Binary alloy on the lattice of corner-sharing octahedra, with V₁, V₂, V₂′ and W

The infinite lattice of corner-sharing octahedra consists of the integer points (x, y, z) with exactly one odd coordinate, with metric R² = x² + y² + z². Each site has an occupation n = 0 or 1, and H = Σ V nᵢnⱼ + Σ W nᵢnⱼnₖ, counting each pair once, with couplings labelled by symmetry class. A solute atom has n = 1, and a host atom n = 0. W acts on every image of the right triangle (−1,0,0), (1,0,0), (0,1,0) (4 per site).

class | R² | example | pairs per site
1 | 2 | (1,0,0) to (0,1,0) | 4
2 | 4 | (0,1,0) to (2,1,0), ends share 2 class-1 neighbours | 2
2′ | 4 | (−1,0,0) to (1,0,0), ends share 4 class-1 neighbours | 1

Bound the least energy per site E₀ at each concentration θ from 0 to 1, for (V₁, V₂, V₂′, W) = (12, 5, −12, 1), (20, 3, 4, −4), (20, 4, 9, 2), (8, 1, −2, 1) and (4, 2, 1, 1).

With spatial averages θ = ⟨n⟩, P = ⟨nᵢnⱼ⟩ and T = ⟨nᵢnⱼnₖ⟩, the energy per site is E = 4V₁P₁ + 2V₂P₂ + V₂′P₂′ + 4WT. An inequality that holds in every state of a small cluster can be averaged over all the cluster's symmetry images. That makes it a linear constraint on these moments in any configuration, periodic or not. Below, a, b, c, … are the values on a cluster's sites, in order, and brackets give the classes of their pairs. Coexisting domains of two structures attain the chord between their points (θ, E). Kanamori's method proves a chord to be E₀ by writing E minus the chord as a sum of nonnegative terms.

For (12, 5, −12, 1), E = 48P₁ + 10P₂ − 12P₂′ + 4T. A search of periodic cells suggests these structures, with moments (θ, P₁, P₂, P₂′, T):
I: the pure host; (0, 0, 0, 0, 0); E = 0
II: solute atoms only at (2,1,0), (2,3,0), (0,0,1), (1,2,2), (3,2,2), (0,0,3), with periods (4,0,0), (0,4,0), (0,0,4) (24-site cell, space group Pm-3n); (1/4, 0, 0, 1/4, 0); E = −3
III: solute atoms only where 2x + z ≡ 0 mod 4 (6-site cell, space group P4₂/mmc); (1/3, 0, 1/6, 1/3, 0); E = −7/3
IV: solute atoms only at (0,1,0), (1,2,0), (0,3,0), (0,0,1), (1,2,2), (0,0,3), with periods (2,0,2), (2,0,−2), (0,4,0) (12-site cell, space group P4₂/mcm); (1/2, 1/6, 1/6, 1/2, 1/6); E = 13/3
V: host atoms only where 2x + z ≡ 0 mod 4 (6-site cell, space group P4₂/mmc); (2/3, 1/3, 1/2, 2/3, 1/3); E = 43/3
VI: host atoms only at (2,1,0), (2,3,0), (0,0,1), (1,2,2), (3,2,2), (0,0,3), with periods (4,0,0), (0,4,0), (0,0,4) (24-site cell, space group Pm-3n); (3/4, 1/2, 1/2, 3/4, 1/2); E = 22
VII: the pure solute; (1, 1, 1, 1, 1); E = 50

On the pair a (−1,0,0), b (1,0,0) [in class 2′], L₁ = ⟨b(1−a)⟩ = θ − P₂′ ≥ 0.
Chord I–II is exact, as E + 12θ = 12L₁ + 48P₁ + 10P₂ + 4T ≥ 0.
On the square a (1,0,0), b (0,1,0), c (2,1,0), d (1,2,0) [ab, ac, bd, cd in class 1; ad, bc in 2], the integer N = a+b+c+d has ⟨N⟩ = 4θ and ⟨N²⟩ = 4θ + 8P₁ + 4P₂, so (N−1)(N−2) ≥ 0 gives L₂ = 1 − 4θ + 4P₁ + 2P₂ ≥ 0.
Chord II–III is exact, as E − (8θ − 5) = 12L₁ + 5L₂ + 28P₁ + 4T ≥ 0.
On (1,0,0), (0,1,0), (0,0,1) [all pairs in class 1], (a+b+c−1)(a+b+c−2) ≥ 0 gives L₃ = 1 − 3θ + 3P₁ ≥ 0.
On (−1,0,0), (1,0,0), (0,1,0) [ac, bc in 1; ab in 2′; abc in T], ⟨a(1−b)(1−c) + b(1−a)(1−c)⟩ = 2θ − 2P₁ − 2P₂′ + 2T, so L₄ = θ − P₁ − P₂′ + T ≥ 0.
Chord III–IV is exact, as E − (40θ − 47/3) = 8L₁ + 5L₂ + (32/3)L₃ + 4L₄ ≥ 0.
On the sites of L₂, N = a+b+c+d has ⟨N⟩ = 4θ and ⟨N²⟩ = 4θ + 8P₁ + 4P₂, so (N−2)(N−3) ≥ 0 gives L₅ = 3 − 8θ + 4P₁ + 2P₂ ≥ 0.
Chord IV–V is exact, as E − (60θ − 77/3) = 8L₁ + (32/3)L₃ + 4L₄ + 5L₅ ≥ 0.
On (1,0,0), (0,1,0) [in class 1], L₆ = ⟨(1−a)(1−b)⟩ = 1 − 2θ + P₁ ≥ 0.
Chord V–VI is exact, as E − (92θ − 47) = 8L₁ + 4L₄ + 5L₅ + 32L₆ ≥ 0.
On (0,1,0), (2,1,0) [in class 2], L₇ = ⟨(1−a)(1−b)⟩ = 1 − 2θ + P₂ ≥ 0.
Chord VI–VII is exact, as E − (112θ − 62) = 8L₁ + 4L₄ + 52L₆ + 10L₇ ≥ 0.

The formation energies E − 50θ are −31/2 (II), −19 (III), −62/3 (IV), −19 (V) and −31/2 (VI). A linear program at fixed θ also bounds E₀, starting from the range that the one-site moment leaves each term alone (Fréchet's inequalities). The table gives its bound at the θ of II, III, IV, V and VI as larger clusters are admitted, and the worst gap there, relative to the 23/3 by which IV beats a random arrangement with the same θ, which has E = 12.

θ | 1/4 | 1/3 | 1/2 | 2/3 | 3/4 | gap
each term alone (Fréchet) | −3 | −4 | −6 | 34/3 | 21 | 135%
plus L on ≤ 3 sites | −3 | −4 | 8/3 | 38/3 | 22 | 22%
plus L on ≤ 4 sites | −3 | −7/3 | 13/3 | 43/3 | 22 | 0

For (20, 3, 4, −4), E = 80P₁ + 6P₂ + 4P₂′ − 16T. The candidates are:
I: θ = 0, E = 0
VIII: solute atoms only at (0,0,1), with periods (2,2,0), (2,0,2), (0,2,2) (6-site cell, space group I4/mmm); (1/6, 0, 0, 0, 0); E = 0
IX: solute atoms only at (0,0,−1), (2,1,0), (0,3,0), (0,0,1), (1,2,2), (3,2,2), with periods (4,0,0), (2,4,0), (2,0,4) (24-site cell, space group I4/mcm); (1/4, 0, 0, 1/6, 0); E = 2/3
III: θ = 1/3, E = 7/3
IV: θ = 1/2, E = 41/3
V: θ = 2/3, E = 27
VI: θ = 3/4, E = 38
VII: θ = 1, E = 74

On (−1,0,0), (1,0,0), (0,1,0) [ac, bc in class 1; abc in T], ⟨ac(1−b) + bc(1−a)⟩ = 2P₁ − 2T, so L₈ = P₁ − T ≥ 0.
Chord I–VIII is exact, as E = 16L₈ + 64P₁ + 6P₂ + 4P₂′ ≥ 0.
On the regular octahedron a (0,0,−1), b (0,−1,0), c (−1,0,0), d (1,0,0), e (0,1,0), f (0,0,1) [ab, ac, ad, ae, bc, bd, bf, ce, cf, de, df, ef in 1; af, be, cd in 2′], N = a+b+c+d+e+f has ⟨N⟩ = 6θ and ⟨N²⟩ = 6θ + 24P₁ + 6P₂′, so (N−1)(N−2) ≥ 0 gives L₉ = 1 − 6θ + 12P₁ + 3P₂′ ≥ 0.
Chord VIII–IX is exact, as E − (8θ − 4/3) = 16L₈ + (4/3)L₉ + 48P₁ + 6P₂ ≥ 0.
Chord IX–III is exact, as E − (20θ − 13/3) = 3L₂ + 16L₈ + (4/3)L₉ + 36P₁ ≥ 0.
On the tetrahedron a (−1,0,0), b (1,0,0), c (0,1,0), d (0,0,1) [ac, ad, bc, bd, cd in 1; ab in 2′; abc, abd in T], L₁₀ = ⟨acd + bcd(1−a) + (1−a)(1−b)(1−c)(1−d)⟩ = 1 − 4θ + 5P₁ + P₂′ − 2T ≥ 0.
Chord III–IV is exact, as E − (68θ − 61/3) = 3L₂ + (40/3)L₃ + 8L₈ + 4L₁₀ ≥ 0.
Chord IV–V is exact, as E − (80θ − 79/3) = (40/3)L₃ + 3L₅ + 8L₈ + 4L₁₀ ≥ 0.
On the sites of L₄, L₁₁ = ⟨(1−a)(1−b)(1−c)⟩ = 1 − 3θ + 2P₁ + P₂′ − T ≥ 0.
Chord V–VI is exact, as E − (132θ − 61) = 12L₁ + 3L₅ + 36L₆ + 16L₁₁ ≥ 0.
Chord VI–VII is exact, as E − (144θ − 70) = 12L₁ + 48L₆ + 6L₇ + 16L₁₁ ≥ 0.
The formation energies E − 74θ are −37/3 (VIII), −107/6 (IX), −67/3 (III), −70/3 (IV), −67/3 (V) and −35/2 (VI). At θ = 2/3 the linear program's bound, with Fréchet's inequalities always kept, drops from 27 to 26 without L₅. No other single L matters there.

For (20, 4, 9, 2), E = 80P₁ + 8P₂ + 9P₂′ + 8T. The candidates are:
I: θ = 0, E = 0
VIII: θ = 1/6, E = 0
IX: θ = 1/4, E = 3/2
III: θ = 1/3, E = 13/3
X: solute atoms only at (0,1,0), (1,2,0), (0,0,1), (1,2,2), (0,3,2), (0,0,3), with periods (2,0,2), (2,0,−2), (0,4,0) (12-site cell, space group P4₂/nnm); (1/2, 1/6, 1/6, 1/3, 1/12); E = 55/3
V: θ = 2/3, E = 118/3
XI: host atoms only at (0,0,−1), (2,1,0), (0,3,0), (0,0,1), (1,2,2), (3,2,2), with periods (4,0,0), (2,4,0), (2,0,4) (24-site cell, space group I4/mcm); (3/4, 1/2, 1/2, 2/3, 5/12); E = 160/3
XII: host atoms only at (1,0,0), with periods (2,2,0), (2,0,2), (0,2,2) (6-site cell, space group I4/mmm); (5/6, 2/3, 2/3, 2/3, 1/2); E = 206/3
VII: θ = 1, E = 105

Chord I–VIII is exact, as E = 80P₁ + 8P₂ + 9P₂′ + 8T ≥ 0.
Chord VIII–IX is exact, as E − (18θ − 3) = 3L₉ + 44P₁ + 8P₂ + 8T ≥ 0.
Chord IX–III is exact, as E − (34θ − 7) = 4L₂ + 3L₉ + 28P₁ + 8T ≥ 0.
On the tetrahedron a (−1,0,0), b (1,0,0), c (0,1,0), d (0,0,1) [cd in 1; ab in 2′; abc, abd in T], L₁₂ = ⟨abcd + a(1−b)(1−c)(1−d) + (1−a)(1−c)(1−d)⟩ = 1 − 2θ + P₁ − P₂′ + 2T ≥ 0.
On the sites of L₉, N = a+b+c+d+e+f has ⟨N⟩ = 6θ and ⟨N²⟩ = 6θ + 24P₁ + 6P₂′, so (N−2)(N−3) ≥ 0 gives L₁₃ = 1 − 4θ + 4P₁ + P₂′ ≥ 0.
Chord III–X is exact, as E − (84θ − 71/3) = 4L₂ + (8/3)L₃ + 4L₁₂ + 13L₁₃ ≥ 0.
On the sites of L₉, N = a+b+c+d+e+f has ⟨N⟩ = 6θ and ⟨N²⟩ = 6θ + 24P₁ + 6P₂′, so (N−3)(N−4) ≥ 0 gives L₁₄ = 2 − 6θ + 4P₁ + P₂′ ≥ 0.
Chord X–V is exact, as E − (126θ − 134/3) = (8/3)L₃ + 4L₅ + 4L₁₂ + 13L₁₄ ≥ 0.
On the sites of L₉, N = a+b+c+d+e+f has ⟨N⟩ = 6θ and ⟨N²⟩ = 6θ + 24P₁ + 6P₂′, so (N−4)(N−5) ≥ 0 gives L₁₅ = 10 − 24θ + 12P₁ + 3P₂′ ≥ 0.
Chord V–XI is exact, as E − (168θ − 218/3) = 8L₄ + 4L₅ + 4L₆ + (17/3)L₁₅ ≥ 0.
Chord XI–XII is exact, as E − (184θ − 254/3) = 8L₄ + 20L₆ + 8L₇ + (17/3)L₁₅ ≥ 0.
On the sites of L₁, L₁₆ = ⟨(1−a)(1−b)⟩ = 1 − 2θ + P₂′ ≥ 0.
Chord XII–VII is exact, as E − (218θ − 113) = 8L₄ + 88L₆ + 8L₇ + 17L₁₆ ≥ 0.
The formation energies E − 105θ are −35/2 (VIII), −99/4 (IX), −92/3 (III), −205/6 (X), −92/3 (V), −305/12 (XI) and −113/6 (XII). At θ = 1/2 the linear program's bound drops from 55/3 to 53/3 without L₁₂. No other single L matters there.

For (8, 1, −2, 1), E = 32P₁ + 2P₂ − 2P₂′ + 4T. The candidates are:
I: θ = 0, E = 0
II: θ = 1/4, E = −1/2
III: θ = 1/3, E = −1/3
X: θ = 1/2, E = 16/3
V: θ = 2/3, E = 35/3
XI: θ = 3/4, E = 52/3
XII: θ = 5/6, E = 70/3
VII: θ = 1, E = 36

Chord I–II is exact, as E + 2θ = 2L₁ + 32P₁ + 2P₂ + 4T ≥ 0.
Chord II–III is exact, as E − (2θ − 1) = 2L₁ + L₂ + 28P₁ + 4T ≥ 0.
Chord III–X is exact, as E − (34θ − 35/3) = L₂ + (26/3)L₃ + 2L₁₂ ≥ 0.
Chord X–V is exact, as E − (38θ − 41/3) = (26/3)L₃ + L₅ + 2L₁₂ ≥ 0.
Chord V–XI is exact, as E − (68θ − 101/3) = 4L₄ + L₅ + 24L₆ + (2/3)L₁₅ ≥ 0.
Chord XI–XII is exact, as E − (72θ − 110/3) = 4L₄ + 28L₆ + 2L₇ + (2/3)L₁₅ ≥ 0.
Chord XII–VII is exact, as E − (76θ − 40) = 4L₄ + 36L₆ + 2L₇ + 2L₁₆ ≥ 0.
The formation energies E − 36θ are −19/2 (II), −37/3 (III), −38/3 (X), −37/3 (V), −29/3 (XI) and −20/3 (XII). At θ = 1/3 the linear program's bound drops from −1/3 to −2/3 without L₂. No other single L matters there.

For (4, 2, 1, 1), E = 16P₁ + 4P₂ + P₂′ + 4T. The candidates are:
I: θ = 0, E = 0
VIII: θ = 1/6, E = 0
IX: θ = 1/4, E = 1/6
III: θ = 1/3, E = 1
XIII: solute atoms only where x − y − z ≡ 1 mod 4 (6-site cell, space group R-3m); (1/2, 1/4, 0, 0, 0); E = 4
XIV: host atoms only at (0,0,1), (1,0,2), with periods (2,2,0), (2,0,2), (0,2,2) (6-site cell, space group Imma); (2/3, 5/12, 1/3, 1/3, 1/6); E = 9
XI: θ = 3/4, E = 37/3
XII: θ = 5/6, E = 16
VII: θ = 1, E = 25

Chord I–VIII is exact, as E = 16P₁ + 4P₂ + P₂′ + 4T ≥ 0.
Chord VIII–IX is exact, as E − (2θ − 1/3) = (1/3)L₉ + 12P₁ + 4P₂ + 4T ≥ 0.
Chord IX–III is exact, as E − (10θ − 7/3) = 2L₂ + (1/3)L₉ + 4P₁ + 4T ≥ 0.
On the regular octahedron a (0,0,−1), b (0,−1,0), c (−1,0,0), d (1,0,0), e (0,1,0), f (0,0,1), add these lines, whose means follow the arrows:
  −(a + b + c + d + e + f) → −6θ
  −(af + be + cd) → −3P₂′
  abe + abf + acd + acf + adf + aef + bcd + bce + bde + bef + cde + cdf → 12T
Over 2⁶ states the least sum is −3, so L₁₇ = 1 − 2θ − P₂′ + 4T ≥ 0.
Chord III–XIII is exact, as E − (18θ − 5) = 2L₂ + 2L₁₃ + L₁₇ ≥ 0.
Chord XIII–XIV is exact, as E − (30θ − 11) = 2L₅ + 2L₁₄ + L₁₇ ≥ 0.
On the sites of L₁₇, add:
  2(a + b + c + d + e + f) → 12θ
  −2(ab + ac + ad + ae + bc + bd + bf + ce + cf + de + df + ef) → −24P₁
  −8(af + be + cd) → −24P₂′
  3(abe + abf + acd + acf + adf + aef + bcd + bce + bde + bef + cde + cdf) → 36T
Over 2⁶ states the least sum is −4, so L₁₈ = 1 + 3θ − 6P₁ − 6P₂′ + 9T ≥ 0.
Chord XIV–XI is exact, as E − (40θ − 53/3) = L₅ + 2L₇ + (11/9)L₁₅ + (4/9)L₁₈ ≥ 0.
Chord XI–XII is exact, as E − (44θ − 62/3) = 4L₆ + 4L₇ + (11/9)L₁₅ + (4/9)L₁₈ ≥ 0.
Chord XII–VII is exact, as E − (54θ − 29) = 4L₄ + 20L₆ + 4L₇ + 5L₁₆ ≥ 0.
The formation energies E − 25θ are −25/6 (VIII), −73/12 (IX), −22/3 (III), −17/2 (XIII), −23/3 (XIV), −77/12 (XI) and −29/6 (XII). At θ = 1/2 the linear program's bound drops from 4 to 19/5 without L₁₇. No other single L matters there.

The searches whose results were kept took 1 s.